Boundary terms in a cluster bound for the periodic Anderson model on the square lattice at n = 4/3

Spin-½ electrons move on an infinite two-dimensional lattice. Each site i also has a second orbital, labelled i′. The bond vectors, in the lattice basis, are (1,0), (0,1). Each site has four bonds.

  H = −Σ_bonds t T_ij + Σ_sites [U₂ d_i′ + ε′ n_i′ − v T_ii′],

with T_ij = Σ_σ (c†_iσ c_jσ + h.c.), n_i = n_i↑ + n_i↓ and d_i = n_i↑ n_i↓. Here t = 1, U₂ = 8, ε′ = −4 and v = 1. There are n = 4/3 electrons per site, and e is the ground-state energy per site.

Take the cluster 00 01 10, with sites numbered 1 to 3 in that order. Sites are named by position, so 10 is the site at (1,0). Which equalities between the means of equivalent operators raise its lower bound on e most, starting from equal weights?

Bounds are rounded outwards (lower ones down, upper ones up). Gaps and percentages come from the printed numbers.

Averaging a ground state over the lattice's symmetries keeps its energy and gives equivalent terms equal means. So if a cluster operator h has the same total coefficient, for each type of term, as one cell of H − μ Σ (n_i + n_i′), then e − (4/3)μ = ⟨h⟩, which is at least the lowest level λ of h over all sectors of particle number and Sᶻ. Each bound has its own best μ, and a cluster's means refer to a mixture of the lowest states of h with the right density. The cluster has the bonds 12 13. Equal weights give
  h = −(1/3)(T_11′ + T_22′ + T_33′) − (T_12 + T_13) + (8/3)(d_1′ + d_2′ + d_3′) − (4/3)(n_1′ + n_2′ + n_3′) − μ[(1/3)(n_1 + n_1′ + n_2 + n_2′ + n_3 + n_3′)],
and e ≥ −6.0060 at μ ≈ −2.99. The largest sector has 400 states. Some of the means that should agree are (uncertified)
  n_1′ 0.689, n_2′ 0.862;
  T_11′ 0.924, T_22′ 0.581;
  n_1 0.780, n_2 0.403.

Upper bounds come from trial states. Uncorrelated sites, filled at random so as to minimize just the on-site terms, have energy about −4.4335. A Hartree–Fock state in a doubled cell (local spins up to 0.47 per orbital, hardly any net spin) gives e ≤ −5.2406. Separate strips holding 4/5 of the bonds, in matrix-product states of bond dimension 50, give e ≤ −5.1266. A gap is the distance from a lower bound to −5.2406, relative to the energy −4.4335 + 5.2406 = 0.8071 gained over the uncorrelated sites.

If operators F and G are equivalent in the lattice, a multiple of F − G may be added to h, and the best one forces ⟨F⟩ = ⟨G⟩. Below, operators are averaged over the permutations generated by (2 3). We write S_i for the spin at i, X_ij = Σ_σ (c†_iσ c_jσ + h.c.) n_i,−σ, Y_ij = Σ_σ (c†_iσ c_jσ + h.c.)(n_i,−σ − n_j,−σ)² and S_ij = ½ c†_i σ c_j + h.c. (σ being the Pauli matrices). For the five types of operator whose means disagree most, among simple ones on up to three orbitals, imposing just the most violated relation gives
  n_1 n_2′ − n_1′ n_2, with mean 0.404: e ≥ −5.9492;
  n_2′ T_11′ − n_1′ T_22′, with mean 0.398: e ≥ −5.9922;
  n_1 − n_2, with mean 0.377: e ≥ −5.8978;
  Y_11′ − Y_22′, with mean 0.344: e ≥ −5.9756;
  T_11′ − T_22′, with mean 0.343: e ≥ −5.9929.
Each step below makes such trials and keeps the best, reoptimizing all coefficients. An arrow is a translation, and ~ another symmetry.
step | F | G | their sites | ⟨F⟩, ⟨G⟩ before | both after | lower bound | its rise as a share of the starting gap
1 | n_1 | n_2 | 00 → 01 | 0.780, 0.403 | 0.521 | −5.8978 | 14%
2 | n_1 T_22′ | n_2 T_11′ | 00 01 ~ 01 00 | 0.316, 0.247 | 0.281 | −5.8914 | 0.8%
3 | n_2′ T_1′2 | n_1′ T_12′ | 01 00 ~ 00 01 | 0.527, 0.346 | 0.410 | −5.8850 | 0.8%
4 | T_22′ | T_11′ | 01 → 00 | 0.728, 0.671 | 0.698 | −5.8783 | 0.9%
5 | X_1′2 | X_2′1 | 00 01 ~ 01 00 | 0.100, 0.063 | 0.073 | −5.8756 | 0.4%
6 | S_1·S_2′ | S_1′·S_2 | 00 01 ~ 00 01 | −0.047, −0.071 | −0.055 | −5.8722 | 0.4%
7 | n_2′ | n_1′ | 01 → 00 | 0.842, 0.808 | 0.826 | −5.8681 | 0.5%
8 | T_1′2 | T_12′ | 00 01 ~ 00 01 | 0.362, 0.355 | 0.357 | −5.8677 | 0.1%
9 | S_2·S_12′ | S_1·S_1′2 | 01 00 ~ 00 01 | −0.138, −0.141 | −0.139 | −5.8676 | 0.01%

Steps 2, 3, 5, 6, 8 and 9 bring in operators that h did not contain. Rounded to three decimals, the final certificate, at μ = −3.134, adds to h
  0.976(n_1 − n_2) + 0.025(n_1 T_22′ − n_2 T_11′) − 0.01(n_2′ T_1′2 − n_1′ T_12′) + 0.448(T_22′ − T_11′) + 0.388(X_1′2 − X_2′1) + 0.5(S_1·S_2′ − S_1′·S_2) + 0.247(n_2′ − n_1′) + 0.098(T_1′2 − T_12′) + 0.094(S_2·S_12′ − S_1·S_1′2).
With 0, 1, 2, … electrons the lowest levels are about 0.00, −0.88, −1.32, −1.52, −1.689, −1.684, −1.19, −0.57, 0.76, 3.20, 5.69, 9.03, 12.54. The proved minimum gives e ≥ −1.6889 − 3.134 × 4/3 ≥ −5.8676.

Optimizing the weights of H's terms imposes 4 relations and gives −5.8874. Whole families (on any orbitals, primed or not), with P_ij = c†_i↑ c†_i↓ c_j↓ c_j↑ + h.c. and R_kij = c†_k↑ c†_k↓ (c_i↓ c_j↑ + c_j↓ c_i↑) + h.c., add to that:
family | more relations | lower bound | share of that gap closed
+ n_k S_i·S_j | 6 | −5.8680 | 3.0%
+ S_k·S_ij | 6 | −5.8684 | 2.9%
+ S_i·S_j | 2 | −5.8684 | 2.9%
+ n_k T_ij | 6 | −5.8721 | 2.4%
+ R_kij | 6 | −5.8750 | 1.9%
+ X_ij | 6 | −5.8759 | 1.8%
+ T_ij | 1 | −5.8771 | 1.6%
+ Y_ij | 2 | −5.8827 | 0.7%
+ d_k S_i·S_j | 6 | −5.8833 | 0.6%
+ n_i n_j | 2 | −5.8834 | 0.6%
+ n_k n_i n_j | 2 | −5.8836 | 0.6%
+ d_k T_ij | 6 | −5.8841 | 0.5%
+ P_ij | 2 | −5.8859 | 0.2%
+ n_i d_j | 6 | −5.8861 | 0.2%
+ the families on up to two orbitals together | 24 | −5.8675 | 3.1%
+ the families on up to three orbitals together | 62 | −5.8675 | 3.1%
The first eight families' largest mismatches at the optimized weights are n_1′ S_1·S_2′ −0.050 against n_2′ S_1′·S_2 −0.106; S_2′·S_12 −0.119 against S_1′·S_12 −0.207; S_1·S_2′ −0.041 against S_1′·S_2 −0.086; n_2′ T_1′2 0.477 against n_1′ T_12′ 0.360; R_21′2′ 0.054 against R_11′2′ 0.026; X_21′ 0.123 against X_12′ 0.096; T_1′2 0.445 against T_12′ 0.339; Y_1′2 0.185 against Y_12′ 0.146.
The families d_i and d_i d_j, with three relations in all, gain next to nothing alone and have no row. The last row took 0.6 s from a warm start, and the nine chosen relations reach 99.9% of its gain over their starting point.

The gap 0.6269 of the best bound splits among the terms of H by the difference of their uncertified means:
term | coefficient per site | mean in the bound | in the best trial state | part of the gap
d_i′ | 8 | 0.00466 | 0.00467 | 0.00008
n_i′ | −4 | 0.8266 | 0.9532 | −0.506
T_ii′ | −1 | 0.6779 | 0.4509 | 0.227
T_ij | −2 | 0.9602 | 0.5071 | 0.906

Result: −5.8675 ≤ e ≤ −5.2406, a gap of 78%. The lower bound comes from adding the families on up to two orbitals together, by a separate certificate that is not shown.